OHe⁹⁺ at a bond length of 1, 5fσ state: a lower bound for an excited state, by cutting at its nodes

An electron moves around two fixed nuclei on the z axis: A, of charge 8, at z = −0.5, and B, of charge 2, at z = 0.5. Its distances are a from A and b from B. In atomic units, without the constant Coulomb energy between A and B,
  H = −∇²/2 + V, with V = −8/a − 2/b.
Use the prolate spheroidal coordinates λ = a + b and μ = a − b, and let p = λ² − μ², so that λ ≥ 1, −1 ≤ μ ≤ 1 and V = 12μ/p − 20λ/p. The eigenfunctions with angular momentum 0 about the axis can be taken to be a function of λ times a function of μ. E is the energy of the one with one node in λ and three nodes in μ, named here by its united-atom limit. Numerically, E ≈ −2.10895 (computed). The task is to prove E ≥ −2.12 without a basis set.

On functions of λ and μ, 0.5p(H + 2.12) acts as the sum of
  L = −(λ² − 1)∂²/∂λ² − 2λ∂/∂λ + 1.06λ² − 10λ and
  M = −(1 − μ²)∂²/∂μ² + 2μ∂/∂μ + 6μ − 1.06μ².
Let F be L's eigenvalue with one node, and G be M's with three nodes. If −2.12 is replaced by a higher energy, F + G falls, because p > 0, and it vanishes at E. So the claim is that F + G ≥ 0. Numerically F ≈ −11.7824 and G ≈ 11.8564, so the two lower bounds can afford to lose 0.0740 between them.

To bound an eigenvalue with n nodes, cut the range at any n points. Vanishing there is n conditions, so by the min–max principle the eigenvalue is at least the lowest of the pieces' own lowest eigenvalues, for functions that vanish at the cuts. Nothing is lost if the cuts are at the true nodes. By Barta's inequality, a piece's lowest eigenvalue is at least the infimum of w = Lφ/φ, or Mφ/φ, for any smooth φ that is positive inside it. Take φ to be exp(−S) times a factor that vanishes at the cuts, with separate coefficients in S on each piece. Each round works on one variable, and first tries moving its cuts, if any are free to move. If there are none, or that wins back too little of the loss, it adds a term instead. The terms to try are drawn at random from a short list, with some constants sized from the computed mean of λ on its outermost piece. They are judged by the total over the pieces, since moving the cuts can share out a gain. Optimized values are only computed. The losses come from the printed numbers, as does the final percentage, which is rounded up.

A hydrogen-like 5f orbital with this energy has its radial node at r ≈ 1.94. At that distance from the axis in the midplane, λ = √(1 + 4r²), so first cut at λ = 4.
On 1 ≤ λ ≤ 4, with φ = (4 − λ) exp(−αλ),
  w = −α²(λ² − 1) + (2α − 10)λ + 1.06λ² − 2α(λ² − 1)/(4 − λ) + 2λ/(4 − λ).
The best choice is α ≈ −0.169, for which inf w ≈ −14.9.
On λ ≥ 4, with φ = (λ − 4) exp(−αλ),
  w = −α²(λ² − 1) + (2α − 10)λ + 1.06λ² + 2α(λ² − 1)/(λ − 4) − 2λ/(λ − 4).
The best choice is α ≈ 0.577, for which inf w ≈ −12.6.

First cut μ at the nodes of the united atom's spherical harmonic, μ = −0.77, 0 and 0.77.
On −1 ≤ μ ≤ −0.77, with φ = (−0.77 − μ) exp(−αμ),
  w = −α²(1 − μ²) + (6 − 2α)μ − 1.06μ² − 2α(1 − μ²)/(−0.77 − μ) − 2μ/(−0.77 − μ).
The best choice is α ≈ 1.73, for which inf w ≈ 5.0.
On −0.77 ≤ μ ≤ 0, with φ = −μ(0.77 + μ) exp(−αμ),
  w = −α²(1 − μ²) + (6 − 2α)μ − 1.06μ² + (−2 + 1.54μ + 6μ²)/(μ(0.77 + μ)) − 2α(1 − μ²)(−0.77 − 2μ)/(μ(0.77 + μ)).
The best choice is α ≈ 1.03, for which inf w ≈ 8.9.
On 0 ≤ μ ≤ 0.77, with φ = μ(0.77 − μ) exp(−αμ),
  w = −α²(1 − μ²) + (6 − 2α)μ − 1.06μ² − (−2 − 1.54μ + 6μ²)/(μ(0.77 − μ)) + 2α(1 − μ²)(0.77 − 2μ)/(μ(0.77 − μ)).
The best choice is α ≈ −0.596, for which inf w ≈ 13.8.
On 0.77 ≤ μ ≤ 1, with φ = (μ − 0.77) exp(−αμ),
  w = −α²(1 − μ²) + (6 − 2α)μ − 1.06μ² + 2α(1 − μ²)/(μ − 0.77) + 2μ/(μ − 0.77).
The best choice is α ≈ −1.43, for which inf w ≈ 16.3.

Round 1. The bounds lose 3.1 on F and 6.9 on G, so work on G. The lowest piece is −1 ≤ μ ≤ −0.77. A piece's level rises as it shrinks, so adjust the cuts numerically, towards equal bounds. Rounded, the new cuts are at μ = −0.8494, −0.2359 and 0.6312, and inf w on the pieces is 11.41, 11.40, 11.40 and 11.40.

Round 2. The bounds lose 3.1 on F and 0.46 on G, so work on F. The lowest piece is 1 ≤ λ ≤ 4. A piece's level rises as it shrinks, so adjust the cut numerically, towards equal bounds. Rounded, the new cut is at λ = 3.7, and inf w on the pieces is −13.97 and −14.25.

Round 3. The bounds lose 2.5 on F and 0.46 on G, so work on F. An attempt to move the cut gains little. The piece whose bound is furthest below its own computed level is λ ≥ 3.7, where the best S is about 0.58λ, for which w is 57.1, −6.7, −13.8, −8.0 and 46.8 at λ = 3.8, 4.4, 5.6, 8.7 and 14.7. Try another term in S:
  term | inf w on each piece
  λ³ | −13.06, −14.25
  1/λ | −12.34, −12.35
  1/(10 + λ) | −12.55, −12.36
On the unbounded piece, λ² or λ³ would send w to −∞, so neither is ever used there, and the last entry in such a row is just the old bound.
Keep 1/λ, which has the highest total, so that S = αλ + β/λ.

Round 4. The bounds lose 0.57 on F and 0.46 on G, so work on F. An attempt to move the cut gains little. The piece whose bound is furthest below its own computed level is λ ≥ 3.7, where the best S is about 0.7401λ + 6.14/λ, for which w is −9.98, −10.78, −12.03, −10.14 and 20.03 at λ = 3.8, 4.4, 5.6, 8.7 and 14.7. Try another term in S:
  term | inf w on each piece
  ln(10 + λ) | −11.935, −11.963
  λ² | −11.974, −12.349
  ln(1 + λ) | −11.849, −11.634
  λ³ | −12.049, −12.349
  1/(1 + λ) | −11.891, −11.681
Keep ln(1 + λ), which has the highest total, so that S = αλ + β/λ + γ ln(1 + λ).

Round 5. The bounds lose 0.067 on F and 0.46 on G, so work on G. An attempt to move the cuts gains little. The piece whose bound is furthest below its own computed level is −0.2359 ≤ μ ≤ 0.6312, where the best S is about −0.14μ, for which w is 36.53, 12.67, 11.41, 12.12 and 15.53 at μ = −0.19, 0, 0.2, 0.39 and 0.56. Try another term in S:
  term | inf w on each piece
  ln(2 − μ) | 11.576, 11.803, 11.832, 11.559
  ln(1 + μ²) | 11.492, 11.758, 12.197, 11.500
  1/(2 − μ) | 11.577, 11.822, 11.764, 11.549
  1/(2 + μ) | 11.560, 11.634, 12.250, 11.593
  μ² | 11.573, 11.755, 12.004, 11.580
Keep 1/(2 + μ), which has the highest total, so that S = αμ + β/(2 + μ).

Round 6. The bounds lose 0.067 on F and 0.30 on G, so work on G. The lowest piece is −1 ≤ μ ≤ −0.8494. A piece's level rises as it shrinks, so adjust the cuts numerically, towards equal bounds. Rounded, the new cuts are at μ = −0.851, −0.243 and 0.639, and inf w on the pieces is 11.763, 11.775, 11.760 and 11.771.

Round 7. The bounds lose 0.067 on F and 0.096 on G, so work on G. An attempt to move the cuts gains little. The piece whose bound is furthest below its own computed level is −0.851 ≤ μ ≤ −0.243, where the best S is about 1.8499μ + 0.54/(2 + μ), for which w is 12.091, 11.959, 11.778, 12.213 and 18.111 at μ = −0.82, −0.69, −0.55, −0.41 and −0.29. Try another term in S:
  term | inf w on each piece
  μ⁶ | 11.788, 11.939, 11.814, 11.779
  ln(1 + μ²) | 11.787, 11.984, 11.778, 11.780
  ln(2 + μ) | 11.787, 11.952, 11.873, 11.780
  ln(2 − μ) | 11.788, 11.972, 11.858, 11.779
  μ⁴ | 11.785, 11.972, 11.836, 11.779
Keep ln(2 − μ), which has the highest total, so that S = αμ + β/(2 + μ) + γ ln(2 − μ).

Round 8. The bounds lose 0.067 on F and 0.077 on G, so work on G. The lowest piece is 0.639 ≤ μ ≤ 1. A piece's level rises as it shrinks, so adjust the cuts numerically, towards equal bounds. Rounded, the new cuts are at μ = −0.85144, −0.24073 and 0.64177, and inf w on the pieces is 11.8443, 11.8437, 11.8437 and 11.8438.

Round 9. The bounds lose 0.067 on F and 0.013 on G, so work on F. The lowest piece is 1 ≤ λ ≤ 3.7. A piece's level rises as it shrinks, so adjust the cut numerically, towards equal bounds. Rounded, the new cut is at λ = 3.6756, and inf w on the pieces is −11.7898 and −11.7898.

The bounds are now about −11.7898 and 11.8437, whose sum is safely positive. So it is enough to prove F ≥ −11.82 and G ≥ 11.82. On each piece, try subsets of the terms, and keep the fewest that leave room for rounding. Round their coefficients one at a time, optimizing the rest again. With these rounded coefficients, each piece's inequality is one for a polynomial on an interval, and is proved by Bernstein subdivision:
  1 ≤ λ ≤ 3.6756: φ = (3.6756 − λ) exp(−S) with S = 1.05λ + 1.27/λ − 3.1 ln(1 + λ) gives w ≥ −11.82
  λ ≥ 3.6756: φ = (λ − 3.6756) exp(−S) with S = 1.02953λ + 1.56/λ − 2.9 ln(1 + λ) gives w ≥ −11.82
  −1 ≤ μ ≤ −0.85144: φ = (−0.85144 − μ) exp(−S) with S = −3.95μ − 20 ln(2 − μ) gives w ≥ 11.82
  −0.85144 ≤ μ ≤ −0.24073: φ = (0.85144 + μ)(−0.24073 − μ) exp(−S) with S = −0.444μ − 0.2/(2 + μ) − 5 ln(2 − μ) gives w ≥ 11.82
  −0.24073 ≤ μ ≤ 0.64177: φ = (0.24073 + μ)(0.64177 − μ) exp(−S) with S = 1.335μ + 5.6/(2 + μ) + 0.7 ln(2 − μ) gives w ≥ 11.82
  0.64177 ≤ μ ≤ 1: φ = (μ − 0.64177) exp(−S) with S = 0.68μ + 12/(2 + μ) gives w ≥ 11.82
Hence F + G ≥ 0, and E ≥ −2.12, which is within 0.53% of the computed E.